Two spin-½ fermions in a double well, in one dimension

Two spin-½ fermions (ħ = m = 1) move in the continuum on the whole line, in the potential v(x) = −2 exp(−(x + 1.5)²) − 2 exp(−(x − 1.5)²). They have the Rydberg-dressed repulsion w(r) = 0.5/[1 + (r/2)⁶]. E is the lowest singlet, and E′ the lowest triplet.

Bounds, including those on v and orbital energies, are rounded outwards (lower ones down, upper ones up). Gaps come from the printed numbers.

Cutting the line at ±7 with Neumann conditions can only lower E, and v ≥ −0.001 outside. With one or two particles out there, their repulsion dropped and the rest bounded as below, the energy is at least −1.260 − 0.001 = −1.261 or −2 × 0.001 = −0.002. So a lower bound for |x| < 7 holds on the whole line, up to −1.261.

Inside the cuts, orbitals 1 to 5 have energies of at least −1.260, −1.132, −0.153, 0.021, 0.083. Dropping w gives E ≥ −2 × 1.260 = −2.520.

A preliminary trial state gives E ≤ −2.32. Bazley's inequality w ≥ P[P(w + c)⁻¹P]⁻¹P − c holds for any projection P and shift c > 0. If P keeps the orbital products with energy under the cutoff −2.32 + c, all others stay at or above −2.32, and a finite matrix gives the bound. For the orbitals (1,1) alone, ⟨w⟩ ≈ 0.304 would become 1/0.7880 − 1 ≈ 0.269 at c = 1. The cutoff −1.32 keeps (1,1), (1,2), (1,3) and (2,2), where 1/(w + 1) ≈ [[0.788, 0, −0.047, −0.118], [0, 0.683, 0, 0], [−0.047, 0, 0.802, 0.059], [−0.118, 0, 0.059, 0.811]]. From unrounded entries and orbital energies, H becomes [[−2.219, 0, 0.063, 0.185], [0, −1.927, 0, 0], [0.063, 0, −1.155, −0.082], [0.185, 0, −0.082, −1.998]], which gives −2.332. The best trial state's main configurations in the first eight orbitals have these uncertified weights.
orbitals | energy | in that matrix's lowest state | in the best trial state (hard-wall orbitals)
(1,1) | −2 × 1.260 = −2.520 | 0.7450 | 0.7449
(2,2) | −2 × 1.132 = −2.264 | 0.2485 | 0.2474
(1,3) | −1.260 − 0.153 = −1.413 | 0.0065 | 0.0069
(1,5) | −1.260 + 0.083 = −1.177 | left out | 0.0003
all others | – | under 0.0005 | 0.0005

Rayleigh–Ritz with walls at ±7 gives upper bounds, and gaps are relative to w's effect, 0.190.
c | cutoff | Neumann states | lower | upper | gap | time
1 | −1.32 | 4 | −2.3315 | −2.3280 | 1.8% | 40 ms
1.5 | −0.82 | 11 | −2.3306 | −2.3287 | 1.0% | 40 ms
3 | 0.68 | 33 | −2.32994 | −2.32946 | 0.25% | 40 ms
10 | 7.68 | 152 | −2.3297960 | −2.3297868 | 0.0048% | 70 ms
Neumann cuts at ±2 give −2.898 inside but only −3.116 outside, and walls there give −1.147. Neumann cuts at ±4 give −2.337 inside and −1.266 outside, and walls there give −2.322. Altogether −2.3297960 ≤ E ≤ −2.3297868.

The same method encloses the other state.
state | bound without w (inside the cuts) | main orbitals and weight | lower | upper | minus E
lowest triplet | −2.392 | (1,2), 99% | −2.3011928 | −2.3011837 | [0.0285940, 0.0286123]

Other repulsions give:
w | E | E′ − E
0.05/[1 + (r/2)⁶] | [−2.49036, −2.49035] | [0.10873, 0.10875]
0.125/[1 + (r/2)⁶] | [−2.45220, −2.45219] | [0.08508, 0.08510]
0.25/[1 + (r/2)⁶] | [−2.40117, −2.40116] | [0.05718, 0.05721]
0.75/[1 + (r/2)⁶] | [−2.27855, −2.27854] | [0.01613, 0.01615]